Local energies for hard-core bosons on a graph of eight sites and 14 bonds

The bonds ⟨ij⟩ are 1–2, 1–3, 2–3, 2–4, 2–5, 3–4, 3–5, 4–6, 4–7, 5–6, 5–7, 6–7, 6–8, 7–8. N bosons, at most one to a site, have H = Σ [V nᵢnⱼ − t(bᵢ†bⱼ + bⱼ†bᵢ)]. Enclose the lowest eigenvalue E₀ for
  (a) N = 6; t = 1; V = 1
  (b) N = 6; t = 2; V = −2 on 1–2, 1–3, 6–8, 7–8 and 3 elsewhere
  (c) N = 6; t = 3; V = 4

Bounds are rounded outwards (lower ones down, upper ones up). Percentages come from the rounded numbers as printed.

(a) No off-diagonal element is positive, so by Perron–Frobenius some ground state is nonnegative and has every symmetry. Up to the site permutations (1 8)(2 6 3 7), (2 3) and (4 5), the amplitudes (with their weights) are ψ₁ on 11111100 (4), ψ₂ on 11111001 (2), ψ₃ on 11110110 (4), ψ₄ on 11110101 (8), ψ₅ on 11100111 (1), ψ₆ on 11011110 (4), ψ₇ on 11011101 (4), ψ₈ on 01111110 (1). The weight w counts the configurations that share an amplitude. H is symmetric for the squared norm Σ wψ², and ⟨H⟩ = Σ wψ(Hψ)/Σ wψ². On the amplitudes, H acts as
  (Hψ)₁ = 8ψ₁ − ψ₂ − 2ψ₃
  (Hψ)₂ = −2ψ₁ + 7ψ₂ − 4ψ₄
  (Hψ)₃ = −2ψ₁ + 8ψ₃ − 2ψ₄ − 2ψ₆
  (Hψ)₄ = −ψ₂ − ψ₃ + 6ψ₄ − ψ₅ − 2ψ₇
  (Hψ)₅ = −8ψ₄ + 6ψ₅
  (Hψ)₆ = −2ψ₃ + 7ψ₆ − 2ψ₇ − ψ₈
  (Hψ)₇ = −4ψ₄ − 2ψ₆ + 4ψ₇
  (Hψ)₈ = −4ψ₆ + 10ψ₈
The row sums are 5, 1, 2, 1, −2, 2, −2, 6, so E₀ ≥ −2 (Gershgorin).

For any positive ψ, the lowest level is a weighted average of the entry-by-entry ratios Hψ/ψ, as the overlap of ψ with that nonnegative ground state shows. So the least ratio is a lower bound (Barta), while ⟨H⟩ is an upper bound. ψ = (1, 2, 2, 3, 4, 2, 4, 1) gives Hψ = (2, 0, 4, 2, 0, 1, 0, 2), with ratios of about 2, 0, 2, 0.67, 0, 0.5, 0, 2. The least gives E₀ ≥ 0, and ⟨H⟩ = (8 + 32 + 48 + 8 + 2)/(4 + 8 + 16 + 72 + 16 + 16 + 64 + 1) = 98/197 ≤ 0.4975.

ψ = (3, 9, 6, 12, 17, 8, 18, 4) gives Hψ = (3, 9, 2, 4, 6, 4, 8, 8), with ratios of about 1, 1, 0.33, 0.33, 0.35, 0.5, 0.44, 2. The least gives E₀ ≥ 1/3 ≥ 0.3333, and ⟨H⟩ = (36 + 162 + 48 + 384 + 102 + 128 + 576 + 32)/(36 + 162 + 144 + 1152 + 289 + 256 + 1296 + 16) = 1468/3351 ≤ 0.4381.

Hence 0.3333 ≤ E₀ ≤ 0.4381, a gap of 1.9% of the trial energy's depth below the best unsymmetrized configuration (at 6). Numerically (uncertified) E₀ ≈ 0.4329, so the lower bound has 95% of the slack.

(b) Now
  (Hψ)₁ = 15ψ₁ − 2ψ₂ − 4ψ₃
  (Hψ)₂ = −4ψ₁ + 11ψ₂ − 8ψ₄
  (Hψ)₃ = −4ψ₁ + 14ψ₃ − 4ψ₄ − 4ψ₆
  (Hψ)₄ = −2ψ₂ − 2ψ₃ + 4ψ₄ − 2ψ₅ − 4ψ₇
  (Hψ)₅ = −16ψ₄ − 2ψ₅
  (Hψ)₆ = −4ψ₃ + 17ψ₆ − 4ψ₇ − 2ψ₈
  (Hψ)₇ = −8ψ₄ − 4ψ₆ + 4ψ₇
  (Hψ)₈ = −8ψ₆ + 30ψ₈
The row sums are 9, −1, 2, −6, −18, 7, −8, 22, so E₀ ≥ −18.

ψ = (1, 2, 1, 2, 5, 1, 2, 1) gives Hψ = (7, 2, −2, −16, −42, 3, −12, 22), with ratios 7, 1, −2, −8, −8.4, 3, −6, 22. The least gives E₀ ≥ −42/5 = −8.4, and ⟨H⟩ = (28 + 8 − 8 − 256 − 210 + 12 − 96 + 22)/(4 + 8 + 4 + 32 + 25 + 4 + 16 + 1) = −250/47 ≤ −5.3191.

ψ = (1, 3, 2, 6, 18, 2, 5, 1) gives Hψ = (1, −19, −8, −42, −132, 4, −36, 14), with ratios of about 1, −6.33, −4, −7, −7.33, 2, −7.2, 14. The least gives E₀ ≥ −22/3 ≥ −7.3334, and ⟨H⟩ = (4 − 114 − 64 − 2016 − 2376 + 32 − 720 + 14)/(4 + 18 + 16 + 288 + 324 + 16 + 100 + 1) = −5240/767 ≤ −6.8318.

Hence −7.3334 ≤ E₀ ≤ −6.8318, a gap of 10% of the trial energy's depth below the best unsymmetrized configuration (at −2). Numerically E₀ ≈ −6.9892, so the lower bound has 69% of the slack.

(c) Now
  (Hψ)₁ = 33ψ₁ − 3ψ₂ − 6ψ₃
  (Hψ)₂ = −6ψ₁ + 28ψ₂ − 12ψ₄
  (Hψ)₃ = −6ψ₁ + 32ψ₃ − 6ψ₄ − 6ψ₆
  (Hψ)₄ = −3ψ₂ − 3ψ₃ + 25ψ₄ − 3ψ₅ − 6ψ₇
  (Hψ)₅ = −24ψ₄ + 24ψ₅
  (Hψ)₆ = −6ψ₃ + 29ψ₆ − 6ψ₇ − 3ψ₈
  (Hψ)₇ = −12ψ₄ − 6ψ₆ + 18ψ₇
  (Hψ)₈ = −12ψ₆ + 40ψ₈
The row sums are 24, 10, 14, 10, 0, 14, 0, 28, so E₀ ≥ 0.

ψ = (1, 3, 2, 4, 6, 3, 6, 2) gives Hψ = (12, 30, 16, 31, 48, 33, 42, 44), with ratios 12, 10, 8, 7.75, 8, 11, 7, 22. The least gives E₀ ≥ 7, and ⟨H⟩ = (48 + 180 + 128 + 992 + 288 + 396 + 1008 + 88)/(4 + 18 + 16 + 128 + 36 + 36 + 144 + 4) = 1564/193 ≤ 8.1037.

ψ = (3, 9, 6, 13, 20, 8, 20, 3) gives Hψ = (36, 78, 48, 100, 168, 67, 156, 24), with ratios of about 12, 8.67, 8, 7.69, 8.4, 8.375, 7.8, 8. The least gives E₀ ≥ 100/13 ≥ 7.6923, and ⟨H⟩ = (432 + 1404 + 1152 + 10400 + 3360 + 2144 + 12480 + 72)/(36 + 162 + 144 + 1352 + 400 + 256 + 1600 + 9) ≤ 7.9425.

Hence 7.6923 ≤ E₀ ≤ 7.9425, a gap of 1.6% of the trial energy's depth below the best unsymmetrized configuration (at 24). Numerically E₀ ≈ 7.9307, so the lower bound has 95% of the slack.